Where the heavier nuclei go in He₂H₃⁶⁺ as a piece of the body-centred cubic lattice

Sites 1–5 are fixed at (0,2,1), (1,1,0), (2,0,1), (3,1,0) and (4,2,1), in units of 1.4/√3. Arrangement I has He on 1 and 2; II has He on 1 and 3; III has He on 1 and 4; IV has He on 1 and 5; V has He on 2 and 3; VI has He on 2 and 4. The other sites hold protons. An electron in ℝ³ has H = −½Δ − Σ Zᵢ/rᵢ in atomic units, Zᵢ being the 5 charges and rᵢ its distances to them. How do I, II, III, IV, V and VI rank by the ground energy E, and by E + U with the nuclear repulsion U?

Bounds are rounded outwards (lower ones down, upper ones up). Differences and the percentage come from the printed bounds.

First, each one's point group, its repulsion, and the upper bound from an atomic orbital exp(−Zᵢrᵢ) on the best site:
I (C₁): U = 8/1.4 + 2/√(7.84/3) + 3/√(15.68/3) + 4/√(21.56/3) + 2/√(31.36/3) is in [10.37437, 10.37438]. Site 2 feels the potential 3/1.4 + 1/1.62 + 1/2.68 ≈ 3.13, and gives E ≤ −5.10.
II (C₁): U = 7/1.4 + 1/√(7.84/3) + 6/√(15.68/3) + 3/√(21.56/3) + 2/√(31.36/3) is in [9.98070, 9.98071]. Site 3 feels the potential 2/1.4 + 3/2.29 ≈ 2.74, and gives E ≤ −4.71.
III (C₁): U = 7/1.4 + 2/√(7.84/3) + 3/√(15.68/3) + 5/√(21.56/3) + 2/√(31.36/3) is in [10.03311, 10.03312]. Site 4 feels the potential 2/1.4 + 1/1.62 + 2/2.68 ≈ 2.79, and gives E ≤ −4.76.
IV (Cs): U = 6/1.4 + 1/√(7.84/3) + 4/√(15.68/3) + 4/√(21.56/3) + 4/√(31.36/3) is in [9.38321, 9.38322]. Site 1 feels the potential 1/1.4 + 1/2.29 + 1/2.68 + 2/3.23 ≈ 2.14, and gives E ≤ −4.13.
V (C₁): U = 9/1.4 + 2/√(7.84/3) + 4/√(15.68/3) + 3/√(21.56/3) + 1/√(31.36/3) is in [10.84375, 10.84376]. Site 2 is as in I.
VI (Cs): U = 8/1.4 + 4/√(7.84/3) + 2/√(15.68/3) + 4/√(21.56/3) + 1/√(31.36/3) is in [10.86485, 10.86486]. Site 2 feels the potential 2/1.4 + 2/1.62 + 1/2.68 ≈ 3.04, and gives E ≤ −5.01.

By Lieb's monotonicity theorem, E can't fall if none of the 10 distances shrinks. No matching of equal nuclei does that for any two of I, II, III, IV, V and VI.

Write E = −k²/2. Relative to −½Δ + k²/2, each k/rᵢ has the eigenvalue 1/n on the nth shell of Sturmians (hydrogen orbitals with exponent k) about its site. Raising these to 1/(N+1) past shell N can only strengthen the attraction, and dropping them only weaken it, so finite matrices enclose E (Birman–Schwinger). The table has these enclosures, and how many of the 15 pairs they order.
N | I | II | III | IV | V | VI | by E | by E+U | time
2 | [−6.95, −3.57] | [−6.79, −3.27] | [−6.79, −3.24] | [−6.75, −2.91] | [−6.98, −3.77] | [−6.90, −3.65] | 0 | 0 | 0.2 s
4 | [−5.56, −4.82] | [−5.21, −4.49] | [−5.22, −4.45] | [−4.86, −4.01] | [−5.70, −5.05] | [−5.59, −4.99] | 2 | 0 | 0.3 s
6 | [−5.38, −5.16] | [−5.02, −4.83] | [−5.01, −4.79] | [−4.55, −4.31] | [−5.56, −5.38] | [−5.45, −5.27] | 11 | 8 | 0.7 s
9 | [−5.322, −5.256] | [−4.966, −4.905] | [−4.947, −4.877] | [−4.467, −4.393] | [−5.512, −5.456] | [−5.403, −5.348] | 14 | 13 | 5.9 s

N = 9 leaves open II/III in E, and I/II, I/III in E + U. The ground state is invariant under its point group, and the same shells give a floor ρ under the second invariant level. So an invariant Gaussian trial function with variance σ² has Temple's E ≥ ⟨H⟩ − σ²/(ρ − ⟨H⟩).
I: 565 functions (16 s) give E ≤ ⟨H⟩ ≤ −5.296504 and σ² ≤ 0.000221; with ρ = −4.29, E(I) ≥ −5.296504 − 0.000221/1.006504 ≥ −5.29673.
II: 565 functions (17 s) give E ≤ ⟨H⟩ ≤ −4.941769 and σ² ≤ 0.000138; with ρ = −4.36, E(II) ≥ −4.941769 − 0.000138/0.581769 ≥ −4.94201.
III: 565 functions (20 s) give E ≤ ⟨H⟩ ≤ −4.919599 and σ² ≤ 0.000139; with ρ = −4.38, E(III) ≥ −4.919599 − 0.000139/0.539599 ≥ −4.91986.

With the best bounds above, the differences in E are VI − V in [0.05, 0.17], I − VI in [0.051, 0.107], II − I in [0.35449, 0.35497], III − II in [0.02190, 0.02242] and IV − III in [0.452, 0.527]. So V < VI < I < II < III < IV. The widest enclosure is 7.5% of the least difference between V and IV, 0.989. Despite a smaller U, II binds the electron better than III and V binds the electron better than VI. The single orbitals wrongly put III below II and I below VI. The differences in E + U are II − IV in [0.048, 0.123], I − II in [0.03869, 0.03919], III − I in [0.03537, 0.03589], V − III in [0.218, 0.275] and VI − V in [0.07, 0.19]. So IV < II < I < III < V < VI. I beats III although its nuclei repel more.